Magnetization steps of spins 1 on a 12-site fragment of the face-centred cubic lattice

All 12 sites have spin s = 1. H = Σ J Sᵢ·Sⱼ over 20 bonds:
J = 1 on 1–2, 2–3, 2–4, 2–5, 3–4, 3–5, 3–6, 3–7, 4–7, 5–7, 6–8, 6–9, 6–10, 6–11, 7–11, 8–9, 8–10, 8–12, 9–11, 10–11
Bound the lowest energy E(S) of each total spin. With M the total Sᶻ, which M are provably the ground state's in H − hM?

Bounds on E(S) are rounded outwards (lower ones down, upper ones up), and the largest ε is rounded up. Gaps, steps and percentages come from the printed numbers.

The polarized state has E(12) = 20×1 = 20. A magnon Σ uᵢS⁻ᵢ lowers this by ε if εuᵢ = Σⱼ J sⱼ(uᵢ − uⱼ). Here Σⱼ J sⱼ is 1 on {1,12}, 4 on {2,7,8,11}, 5 on {3,6} and 3 on {4,5,9,10}, which leads to ε(ε − 3)²(ε − 5)(ε³ − 10ε² + 28ε − 18)(ε⁵ − 19ε⁴ + 128ε³ − 356ε² + 350ε − 88) = 0. The largest ε is just under 6.9026. With each spin split into 2s spins 1/2, magnons are bosons whose hard cores and SᶻSᶻ repulsion (J > 0) only raise the energy, so E(12 − k) ≥ 20 − 6.9026k, and ε is the saturation field.

For S = 4, split H − 3M into solvable pieces, whose minima add up to a lower bound. S(A) sums the spins on the sites A, and a ⊗ b → c gives the sizes of two spins and of their sum. M′ is a piece's own M:
  S₃·S₆ − M′ is least at 1 ⊗ 1 → 0: −2 − 1×0 = −2
  S₇·S₁₁ − M′ is least at 1 ⊗ 1 → 0: −2 − 1×0 = −2
  0.5 S₂·S(1,4) − M′ is least at 1 ⊗ 2 → 1: 0.5×(−3) − 1×1 = −2.5; likewise S₂·S(1,5), S₈·S(9,12) and S₈·S(10,12)
  0.5 S₇·S(4,5) − M′ is least at 1 ⊗ 2 → 1: 0.5×(−3) − 1×1 = −2.5; likewise S₁₁·S(9,10)
  0.25 S(2,3,4)² − 0.5M′ is least at spin 0: 0.25×0 − 0.5×0 = 0; likewise S(2,3,5)², S(6,8,9)² and S(6,8,10)²
  0.25 S(3,4,7)² − 0.5M′ is least at spin 0: 0.25×0 − 0.5×0 = 0; likewise S(3,5,7)², S(6,9,11)² and S(6,10,11)²
Bonds in several pieces get their full J: 2×0.5 = 1 on 1–2, 2–3, 2–4, 3–4, 3–7, 4–7 (and bonds equivalent by symmetry). The pieces' fields total 2×1 = 2 on 1, 12; 2×1 + 2×0.5 = 3 on 2, 4, 5, 7…11; 1 + 4×0.5 = 3 on 3, 6. The field missing on single spins costs at most 2×1×1 = 2. Subtract the squares' s(s+1) terms, 12. The sum is −2 − 2 − 4×2.5 − 2×2.5 − 2 − 12 = −33, so at M = S, E(S) ≥ −33 + 3S.

A moment bound minimizes ⟨H⟩ requiring only ⟨O†O⟩ ≥ 0 for spin polynomials O of a given degree, and that S² acts as S(S+1) in the moments used. From degree 2 it also uses two facts about a sector's lowest state: ⟨[H, Sᵢ·Sⱼ×Sₖ]⟩ = 0, and ⟨[O, [H, O]]⟩ ≥ 0 for O = Σ c Sᵢ·Sⱼ. At S = 4 the sizes are 26 (<0.1 s) and 654 (0.8 s) moments. Certified bounds on E(S), with the pieces retuned for each S:
S | multiplets | magnons ≥ | pieces ≥ | degree 1 ≥ | degree 2 ≥ | trial ≤
11 | 11 | 13.097 | 12.355 | −0.824 | 13.006 | 13.098
10 | 66 | 6.194 | 5.297 | −6.121 | 6.934 | 7.164
9 | 274 | −0.708 | −0.500 | −10.814 | 1.614 | 1.919
8 | 869 | −7.611 | −5.500 | −14.881 | −3.065 | −2.729
7 | 2211 | −14.513 | −10.500 | −18.283 | −7.151 | −6.801
6 | 4642 | −21.416 | −15.000 | −20.965 | −10.643 | −10.302
5 | 8162 | −28.319 | −18.000 | −22.865 | −13.497 | −13.171
4 | 12,078 | −35.221 | −21.000 | −24.117 | −15.572 | −15.268
3 | 14,938 | −42.124 | −22.917 | −24.980 | −16.831 | −16.410
2 | 15,026 | −49.026 | −24.000 | −25.532 | −17.516 | −17.063
1 | 11,298 | −55.929 | −24.000 | −25.853 | −17.813 | −17.473
0 | 4213 | −62.832 | −24.000 | −26.001 | −17.908 | −17.620

Relative to the spectrum's width, about 20 + 17.62 = 37.62, the worst gaps to the trial energies are 120% for magnons (at S = 0), 18% for pieces (at S = 2), 37% for degree 1 (at S = 11) and 1.2% for degree 2 (at S = 2).

M = S is lowest wherever its trial energy − hS is below the lower bound − hS′ of every other spin S′. That proves these steps below saturation:
  M = 4 between h = −15.268 + 16.831 = 1.563 and −13.497 + 15.268 = 1.771
  M = 5 between h = −13.171 + 15.572 = 2.401 and −10.643 + 13.171 = 2.528
  M = 9 between h = 1.919 + 3.065 = 4.984 and 6.934 − 1.919 = 5.015
  M = 10 between h = 7.164 − 1.614 = 5.55 and 13.097 − 7.164 = 5.933
  M = 11 between h = 13.098 − 6.934 = 6.164 and 20 − 13.098 = 6.902
The widest of these, at 11/12 of the full M, spans 11% of the saturation field. The table leaves M = 0, 1, 2, 3, 6, 7 and 8 undecided.